Cutting benz[a]anthracene into fragments: lower bounds in the Hubbard model

The molecule is C₁₈H₁₂, with the SMILES c1ccc2cc3c(ccc4ccccc43)cc2c1. Its 18 carbons, numbered in that order, have one π orbital each, and the 21 bonds are 1–2–…–15, 16–17–18, 1–18, 4–17, 6–15, 7–16 and 10–15. The Hamiltonian is H = −t Σ hᵢⱼ + U Σ nᵢ↑nᵢ↓, where hᵢⱼ = Σσ (c†ᵢσ cⱼσ + h.c.) hops along a bond. Here t = 1 and U = 8, so energies are in units of t.

We bound E₀, the lowest energy of this finite lattice model with 18 π electrons, using interacting pieces of at most six atoms.

Bounds are rounded outwards (lower ones down, upper ones up). Gaps and percentages come from the printed numbers.

From above, the best determinant found, which breaks spin symmetry with |n↑ − n↓| up to 0.94, gives −5.137 and a matrix-product state of bond dimension 200 gives E₀ ≤ −6.641, with a hopping energy of −12.7. For a lower bound, put xᵢ = nᵢ − 1 and qᵢ = xᵢ²/2. Since Σxᵢ = 0, the on-site terms equal 8Σqᵢ. If H is cut into pieces, E₀ is at least the sum of their lowest eigenvalues, each taken over all electron numbers N and spins S (Anderson's bound).

Start with the bonds. Each term is shared equally among those of the 21 pieces that contain it. Like pieces share a row.

piece | how many | N, S | energy ≥
−h₁₂ + 4(q₁ + q₂) | 7 | 2, 0 | −0.8285
−h₃₄ + 4q₃ + (8/3)q₄ | 10 | 2, 0 | −0.9368
−h₄,₁₇ + (8/3)(q₄ + q₁₇) | 4 | 2, 0 | −1.0704

So E₀ ≥ −7×0.8285 − 10×0.9368 − 4×1.0704 = −19.4491. The pieces' ground states disagree: ⟨q₄⟩ is 0.090 in {3, 4} but 0.111 in {4, 17} (the trial state has 0.050). Moving a little of a term to the piece where it contributes the higher energy raises the sum.

The next table tunes the shares, then adds a free-electron piece that spans the whole graph (its minimum is −Σ|one-electron levels|), and then lets overlapping pieces trade terms Sᵢ·Sⱼ, xᵢxⱼ and longer hops that cancel in the sum.

pieces | how many | atoms in each | equal | tuned | free piece | trades | gap/hopping energy | seconds
bonds | 21 | 2 | −19.45 | −19.32 | −17.32 | −17.32 | 84% | 5.6
stars (an atom and its neighbours) | 18 | 3–4 | −10.87 | −8.50 | −8.50 | −8.45 | 14% | 6.8
connected triples | 30 | 3 | −12.04 | −10.06 | −10.06 | −10.03 | 27% | 8.7
hexagons | 4 | 6 | −8.78 | −8.70 | −8.70 | −8.68 | 16% | 7.4
connected sets of four | 49 | 4 | −11.59 | −8.15 | −8.15 | −7.85 | 9.5% | 120
bonds with all their neighbours | 21 | 4–6 | −10.27 | −7.73 | −7.73 | −7.50 | 6.8% | 87

For the bonds with all their neighbours, the three steps remove 70%, 0% and 6% of the equal shares' gap. The stars end above the hexagons, although the latter have up to six atoms.

Here is a whole certificate on the stars, with the shares from the column “tuned” rounded. A piece's slack is its mean in the trial state less its bound.

piece | copies | N, S | energy ≥ | slack
−0.5h₁₂ − 0.6h₂₃ − 0.1q₁ + 7.2q₂ + 1.5q₃ | 1 | 3, 1/2 | −0.467 | 0.080
−0.5h₁₂ − 0.6h₁,₁₈ + 7.2q₁ − 0.1q₂ + 1.5q₁₈ | 1 | 3, 1/2 | −0.467 | 0.080
−0.4h₁,₁₈ − 0.3h₁₇,₁₈ + 0.9q₁ − 0.1q₁₇ + 5.3q₁₈ | 1 | 2, 0 or 4, 0 | −0.294 | 0.076
−0.4h₂₃ − 0.3h₃₄ + 0.9q₂ + 5.3q₃ − 0.1q₄ | 1 | 2, 0 or 4, 0 | −0.294 | 0.076
−0.7(h₃₄ + h₄₅) − 0.5h₄,₁₇ + 1.2q₃ + 8.2q₄ + 1.8q₅ − 0.1q₁₇ | 1 | 3, 1/2 or 5, 1/2 | −0.746 | 0.182
−0.3(h₄₅ + h₅₆) + 4.2q₅ + 0.3q₆ | 1 | 3, 1/2 | −0.269 | 0.072
−0.5h₄,₁₇ − 0.7(h₁₆,₁₇ + h₁₇,₁₈) − 0.1q₄ + 1.8q₁₆ + 8q₁₇ + 1.2q₁₈ | 1 | 3, 1/2 or 5, 1/2 | −0.758 | 0.183
−0.7h₅₆ − 0.5(h₆₇ + h₆,₁₅) + 2q₅ + 7.7q₆ − 0.1q₇ + 0.3q₁₅ | 1 | 3, 1/2 or 5, 1/2 | −0.668 | 0.167
−0.5h₆₇ − 0.6h₇₈ − 0.7h₇,₁₆ − 0.1q₆ + 8q₇ + 0.9q₈ + 1.9q₁₆ | 1 | 4, 1 | −0.691 | 0.164
−0.5(h₆,₁₅ + h₁₀,₁₅) − 0.7h₁₄,₁₅ + 0.1q₆ + 0.2q₁₀ + 1.5q₁₄ + 7.9q₁₅ | 1 | 4, 1 | −0.673 | 0.179
−0.4h₇₈ − 0.5h₈₉ − 0.1q₇ + 5.9q₈ + 1.2q₉ | 1 | 2, 0 or 4, 0 | −0.391 | 0.076
−0.3(h₇,₁₆ + h₁₆,₁₇) + 0.2(q₇ + q₁₇) + 4.3q₁₆ | 1 | 3, 1/2 | −0.256 | 0.069
−0.5h₈₉ − 0.4h₉,₁₀ + 1.2q₈ + 5.8q₉ − 0.1q₁₀ | 1 | 2, 0 or 4, 0 | −0.395 | 0.076
−0.6h₉,₁₀ − 0.7h₁₀,₁₁ − 0.5h₁₀,₁₅ + q₉ + 8q₁₀ + 1.4q₁₁ − 0.1q₁₅ | 1 | 4, 1 | −0.710 | 0.178
−0.3h₁₀,₁₁ − 0.4h₁₁,₁₂ − 0.1q₁₀ + 5.1q₁₁ + 0.9q₁₂ | 1 | 2, 0 or 4, 0 | −0.302 | 0.078
−0.6h₁₁,₁₂ − 0.5h₁₂,₁₃ + 1.5q₁₁ + 7.2q₁₂ − 0.1q₁₃ | 1 | 3, 1/2 | −0.467 | 0.082
−0.5h₁₂,₁₃ − 0.6h₁₃,₁₄ − 0.1q₁₂ + 7.2q₁₃ + 1.4q₁₄ | 1 | 3, 1/2 | −0.472 | 0.084
−0.4h₁₃,₁₄ − 0.3h₁₄,₁₅ + 0.9q₁₃ + 5.1q₁₄ − 0.1q₁₅ | 1 | 2, 0 or 4, 0 | −0.302 | 0.077

So E₀ ≥ −0.467 − 0.467 − 0.294 − 0.294 − 0.746 − 0.269 − 0.758 − 0.668 − 0.691 − 0.673 − 0.391 − 0.256 − 0.395 − 0.710 − 0.302 − 0.467 − 0.472 − 0.302 = −8.622. The slacks add up to 1.979, which is this certificate's gap up to rounding, and 9% of that lies in the piece on {4, 16, 17, 18}. The best entry in the table of all the cuts gives −7.50 ≤ E₀ ≤ −6.641.